Free energy of the spin-½ XYZ model on the sodalite net at T = 12

The infinite sodalite net has sites A to F in each cell (x,y,z). The bonds are A–B, A–C, A–D(1,0,0), A–E(0,0,−1), B–C(0,1,0), B–D, B–F(0,0,−1), C–E, C–F(1,0,0), D–E(0,1,0), D–F, E–F and their translates, where a bare letter means cell 0. Each site has Pauli matrices X, Y, Z, and H is the sum of −XᵢXⱼ + 2 YᵢYⱼ − 4 ZᵢZⱼ over bonds. Bound f = −T ln tr e^(−H/T) per site.

Bounds are rounded outwards (lower ones down, upper ones up). Gaps and their scale Δ come from the printed numbers, and Δ is rounded up.

Cover the lattice with copies of a tile of N sites. The product of their Gibbs states gives Nf ≤ −T ln tr e^(−H_tile/T) + ⟨cut bonds⟩ (Gibbs–Bogoliubov). For a lower bound, put bonds related by H's symmetries in one class, and divide each coupling in the tile by the share of its class that the tiles keep. H is then the mean of that tiling's symmetric images, and as f is concave in H, Nf is at least the scaled tile's free energy.

The tile 1 = A, 2 = B, 3 = C, 4 = D, 5 = E, 6 = F has the trace e^(2.34) + e^(2.19) + e^(1.56) + e^(1.33) + e^(7/6) + … ≈ 100.257, and the cut bonds average zero, so f ≤ −9.2154. Scaling 1–2, 1–3, 2–4, 3–5, 4–6, 5–6 by 2 makes the trace e^(4.67) + e^(4.38) + e^(3.13) + e^(2.65) + e^(7/3) + … ≈ 360.33, so f ≥ −11.7741.

Now order the sites by z, then y, then x, then letter. Give each a shield, a few earlier sites, and let h be its bonds to earlier sites. By strong subadditivity, f is at least the mean over sites of ⟨h⟩ − T[S(site and shield) − S(shield)]. Each term alone is at least −T ln λmax(R), where R is e^(−h/T) traced over the site.
A has the earlier neighbour E(0,0,−1), and R = 2.158. Its shield then grows by B(0,−1,0), F(0,0,−1), F(1,0,−1).
B has the earlier neighbours A, F(0,0,−1), and R has eigenvalues 2.000, 2.171, 2.522, 2.609. Its shield then grows by A(−1,0,0), E(0,1,−1).
C has the earlier neighbours A, B(0,−1,0), and R has eigenvalues 2.000, 2.171, 2.522, 2.609. Its shield then grows by D(0,−1,0), D(1,−1,0).
D has the earlier neighbours B, A(−1,0,0), and R has eigenvalues 2.000, 2.171, 2.522, 2.609. Its shield then grows by C(−1,0,0), C.
E has the earlier neighbours C, D(0,−1,0), and R has eigenvalues 2.000, 2.171, 2.522, 2.609. Its shield then grows by D, C(−1,0,0).
F has the earlier neighbours E, D, C(−1,0,0), and R has eigenvalues 2.158 (×4), 2.416 (×2), 3.274 (×2). Its shield then grows by E(−1,0,0).
So −2 ln(2.158 × 2.609 × 2.609 × 2.609 × 2.609 × 3.274) gives f ≥ −11.59. The Markov entropy decomposition instead minimizes that mean over density matrices that agree wherever their images under H's symmetries overlap, with shields grown to k sites. Its gap to the best tiling's f ≤ −9.2154 is given relative to Δ = 2.07, the most that the best lower bound lets f lie below −T ln 2.
k | unknown averages | f ≥ | gap/Δ | time
1 | 24 | −11.1028 | 91% | 0.4 s
2 | 27 | −10.8164 | 77% | 0.3 s
3 | 99 | −10.4880 | 61% | 0.9 s
4 | 375 | −10.3874 | 57% | 3 s

These are some uncertified averages in the density matrices that attain those bounds, with a dash where none of them holds the sites.
average | k = 1 | k = 2 | k = 4
⟨XX⟩ on A, B | 0.103 | 0.111 | 0.112
⟨YY⟩ on A, B | −0.147 | −0.158 | −0.154
⟨ZZ⟩ on A, B | 0.563 | 0.533 | 0.467
⟨ZZ⟩ on A, B(0,−1,0) | 0.901 | 0.541 | 0.414
⟨ZZ⟩ on E(0,0,−1), B(0,−1,0) | – | 0.910 | 0.412
⟨ZZ⟩ on A, F(0,0,−1) | 0.902 | 0.868 | 0.396

With translations as the only lattice symmetry, k = 3 gives −10.6083. For comparison, the high-temperature series −T ln 2 − 21T⁻¹ − 16T⁻² + 77T⁻³ is no bound. It is set beside the bounds on f here.
T | k = 3 ≥ | tiles ≤ | series
48 | −33.727 | −33.492 | −33.715
24 | −17.601 | −17.082 | −17.533
12 | −10.488 | −9.215 | −10.134
6 | −8.651 | −5.887 | −7.747
3 | −8.644 | −4.935 | −8.005